A two-dimensional donor in a disc with a magnetic field: Temple and Lehmann bounds

In effective atomic units, H = ½(−i∇ + A)² − 2/r acts in the 2D continuum region r < 0.5, with ψ = 0 at r = 0.5. The vector potential A_φ = 4r describes a uniform field B = 8. States go as e^(imφ). Enclose E, the lowest level with m = 0. Levels are counted within that sector.

Bounds, including intermediate ones, are rounded outwards (lower ones down, upper ones up). Gaps and percentages come from the printed numbers.

If E < ρ ≤ E₂, the second level, then (H − E)(H − ρ) ≥ 0. That gives Temple's E ≥ ⟨H⟩ − variance/(ρ − ⟨H⟩) whenever ⟨H⟩ < ρ. Here ½(m/r + A_φ)² = 8r². The term 8r² is at least 0. Removing the wall at r = 0.5 lowers every level, to the Coulomb level n = 3/2, so E₂ ≥ −2²/(2·1.5²) ≥ −0.8889. A share 0.36 of the kinetic energy holds −2/r above its level n = 1/2, −8/0.36. The other 0.64 sees the empty cavity, whose second level exceeds 60.94, so E₂ ≥ 0.64·60.94 − 8/0.36 ≥ 16.77. Rounding down, take ρ = 16.

Put r = ½x and write the radial function as f(x). On 0 < x < 1,
  Hf = [−2x f″ − 2f′ − (4 − 2x³)f]/x.
The measure is x dx, and f needs f(1) = 0. In two dimensions ⟨H²⟩ diverges without the cusp f′(0) = −2f(0), so that is imposed too. The first three basis functions are
  f₁ = 1 − 2x + x²,  Hf₁ = −4x + 2x² − 4x³ + 2x⁴
  f₂ = x² − x³,  Hf₂ = −8 + 14x + 4x² + 2x⁴ − 2x⁵
  f₃ = x³ − x⁴,  Hf₃ = −18x + 28x² + 4x³ + 2x⁵ − 2x⁶
i, j | ⟨fᵢ, fⱼ⟩ | ⟨fᵢ, Hfⱼ⟩ | ⟨Hfᵢ, Hfⱼ⟩
1, 1 | 1/30 | −53/420 | 1213/315
1, 2 | 1/140 | −163/1260 | −3061/462
2, 2 | 1/168 | 211/1260 | 54977/3465
1, 3 | 1/280 | −13/140 | −3541/495
2, 3 | 1/252 | 197/1386 | 155912/9009
3, 3 | 1/360 | 901/6930 | 921631/45045

Alone, f₁ has ⟨H⟩ = −53/14 ≈ −3.7857 and variance 101.192. Subtracting 101.192/19.7857 ≈ 5.1144 gives E ≥ −8.91.
The 2×2 secular equation 468ε² − 21207ε − 120236 = 0 has roots −5.0964 and 50.411 (rounded up), so E ≤ −5.0964. Lehmann's vector, which maximizes the Temple bound, is near
  f = 7f₁ + 3f₂ = 7 − 14x + 10x² − 3x³,
  Hf = −24 + 14x + 26x² − 28x³ + 20x⁴ − 6x⁵,
with ⟨H⟩ = −8492/1669 ≈ −5.0881 and variance 0.8936. Subtracting 0.8936/21.09 ≈ 0.0424 gives E ≥ −5.1305.
The 3×3 secular equation ε³ − 201.972ε² + 6085.06ε + 36439.3 ≈ 0 has roots −5.1023, 43.719 and 163.36 (rounded up), so E ≤ −5.1023. Lehmann's vector is near
  f = 29f₁ + 17f₂ − 4f₃ = 29 − 58x + 46x² − 21x³ + 4x⁴,
  Hf = −136 + 194x + 14x² − 132x³ + 92x⁴ − 42x⁵ + 8x⁶,
with ⟨H⟩ ≈ −5.10229 and variance 0.02764. Subtracting 0.02764/21.10 ≈ 0.00131 gives E ≥ −5.10360.

More polynomials close the gap, which is given relative to Δ = E₂ − E ≈ 48.8:
functions | Ritz upper | Temple with Ritz's vector | Lehmann lower | gap/Δ | seconds
1 | −3.7 | −9.0 | −9.0 | 0.11 | 0.002
2 | −5.096 | −5.158 | −5.131 | 7.2e-4 | 0.004
3 | −5.1023 | −5.1044 | −5.1036 | 2.7e-5 | 0.003
4 | −5.102461 | −5.102489 | −5.102478 | 3.5e-7 | 0.005
6 | −5.1024623967 | −5.1024624012 | −5.1024623992 | 5.1e-11 | 0.007

The lower bound that each floor gives, with three functions (the last is min Hψ/ψ for a polynomial with one node):
floor | ρ | Lehmann
free atom | −0.8889 | −5.10855
shared kinetic energy | 16.77 | −5.10352
local energy | 43.6 | −5.10285
At ρ = 16, raising the lower bound from −5.1036 to −5.1024623992 closes 88% of the 3-function gap.

The sector's lowest level of H + g/r is concave in g, with slope ⟨1/r⟩. Local-energy bounds put it above 4.2 at g = 1, above −16.9 at g = −1 and below −5.1 at g = 0. The two chords give 9.3 ≤ ⟨1/r⟩ ≤ 11.8.